Effective mass along ∇z from the ground state's density, in a tetragonal lattice with space group P4₂nm

In the infinite continuum, H = −∇² + (∇²√ρ)/√ρ has ground state √ρ, where

ρ = 1 + 0.15 C₁ − 0.08 C₂ + 0.5 C₃
C₁ = sin 2z
C₂ = cos x cos z + cos y cos z
C₃ = sin x sin y cos z

The coordinates are the phases of the reciprocal basis vectors, in which ∇² = ∂x² + ∂y² + 0.25∂z². For small k along ∇z the lowest band is φ|k|². Bound φ = m/m*, which is also a mean-field condensate's superfluid fraction at this density.

Bounds are rounded outwards (lower ones down, upper ones up). Percentages come from the printed numbers.

For periodic u, the state √ρ exp(iκ(z + u)) has energy κ²J, where J = ⟨ρ|∇(z + u)|²⟩ is a mean over the cell. The best u is exact to order κ², so φ = min J/0.25. Subdividing the cell proves 0.42 ≤ ρ ≤ 1.58, so φ ≥ 0.42. By Cauchy–Schwarz, any conserved current also gives a lower bound. A uniform one gives φ ≥ 1/⟨1/ρ⟩ ≥ 0.94, and straight streamlines (Leggett) the mean of each line's harmonic mean, φ ≥ 0.95. At fixed z, ρ averages to 1 + 0.15 sin 2z, so the best u(z) gives the harmonic mean of that, φ ≤ 0.989.

Any u has a residual r = ∇·ρ∇(z + u), and correcting it would lower J by exactly ⟨r (−∇·ρ∇)⁻¹ r⟩. Replacing ρ there by its extremes puts the minimum between J − R/0.42 and J − R/1.58, where R = ⟨r (−∇²)⁻¹ r⟩. These 13 waves are needed, with −∇²f = tf:

wave | t | mean square
f₁ = cos 2z | 1 | 1/2
f₂ = cos x sin z + cos y sin z | 1.25 | 1/2
f₃ = sin x sin y sin z | 2.25 | 1/8
f₄ = sin 2z | 1 | 1/2
f₅ = cos x cos z + cos y cos z | 1.25 | 1/2
f₆ = sin x sin y cos z | 2.25 | 1/8
f₇ = cos x cos y sin 2z | 3 | 1/8
f₈ = cos x cos 3z + cos y cos 3z | 3.25 | 1/2
f₉ = sin 4z | 4 | 1/2
f₁₀ = sin x sin y cos 3z | 4.25 | 1/8
f₁₁ = cos 2x sin 2z + cos 2y sin 2z | 5 | 1/2
f₁₂ = sin 2x sin y sin 2z + sin x sin 2y sin 2z | 6 | 1/4
f₁₃ = cos 2x cos 2y sin 2z | 9 | 1/8

∇z·∇C₁ = 0.5 f₁, ∇z·∇C₂ = −0.25 f₂ and ∇z·∇C₃ = −0.25 f₃. So u = 0 has r = 0.075 f₁ + 0.02 f₂ − 0.125 f₃ and R = 0.075²×(1/2)/1 + 0.02²×(1/2)/1.25 + 0.125²×(1/8)/2.25 ≈ 0.003841, giving 0.963 ≤ φ ≤ 0.991. Next vary u in f₁, f₂ and f₃.

−∇·(C₁∇f₁) = f₉
−∇·(C₂∇f₁) = (1/4) f₅ + (3/4) f₈
−∇·(C₃∇f₁) = (1/4) f₆ + (3/4) f₁₀
−∇·(C₁∇f₂) = (3/8) f₅ − (7/8) f₈
−∇·(C₂∇f₂) = (1/4) f₄ + (3/2) f₇ + (5/8) f₁₁
−∇·(C₃∇f₂) = (5/8) f₁₂
−∇·(C₁∇f₃) = (7/8) f₆ − (11/8) f₁₀
−∇·(C₂∇f₃) = (7/8) f₁₂
−∇·(C₃∇f₃) = (1/16) f₄ − (5/16) f₁₁ + (9/16) f₁₃

With coefficients c₁, c₂ and c₃, J = 0.25 − 0.075 c₁ − 0.02 c₂ + 0.03125 c₃ + 0.5 c₁² + 0.625 c₂² + 0.28125 c₃². Near its minimum, u = 0.075 f₁ + 0.016 f₂ − 0.056 f₃ has J ≈ 0.246160 and
r = 0.001 f₃ + 0.00207 f₄ + 0.0006 f₅ − 0.002025 f₆ + 0.00192 f₇ + 0.0066 f₈ − 0.01125 f₉ − 0.039675 f₁₀ − 0.00795 f₁₁ − 0.00892 f₁₂ + 0.01575 f₁₃.
Then R ≈ 8.46×10⁻⁵ (its largest parts being 55% from f₁₀, 19% from f₉ and 7.9% from f₈), so 0.98383 ≤ φ ≤ 0.98443. The best u has the symmetry of ∇z·∇ρ, and all such waves up to a cutoff give:

symmetrized waves in u | J/0.25 ≤ | φ ≥ | φ ≤ | width/(1 − φ) | time
7 with t ≤ 2.25 | 0.98463 | 0.98384 | 0.98443 | 3.8% | 0.9 ms
19 with t ≤ 5 | 0.984317 | 0.984224 | 0.984293 | 0.44% | 0.9 ms
44 with t ≤ 9.25 | 0.9842770 | 0.9842689 | 0.9842749 | 0.038% | 4 ms
103 with t ≤ 18 | 0.98427330 | 0.98427277 | 0.98427316 | 0.0025% | 3 ms

So 1.01597812 ≤ m*/m ≤ 1.01597853. Second order in ρ − 1 gives 1 − 0.003841/0.25, which is provably too high, by about 2.3% of 1 − φ. Along ∇x, φ lies in [0.98428, 0.98429], so that direction is lighter.

Changing the modulation gives:

ρ | second order | certified φ
1 + 0.075 C₁ − 0.04 C₂ + 0.25 C₃ | 0.9962 | [0.9961, 0.9962]
1 − 0.08 C₂ + 0.5 C₃ | 0.9959 | [0.9958, 0.9959]
1 + 0.15 C₁ + 0.5 C₃ | 0.9853 | [0.9849, 0.9850]
1 + 0.15 C₁ − 0.08 C₂ | 0.9881 | [0.9880, 0.9881]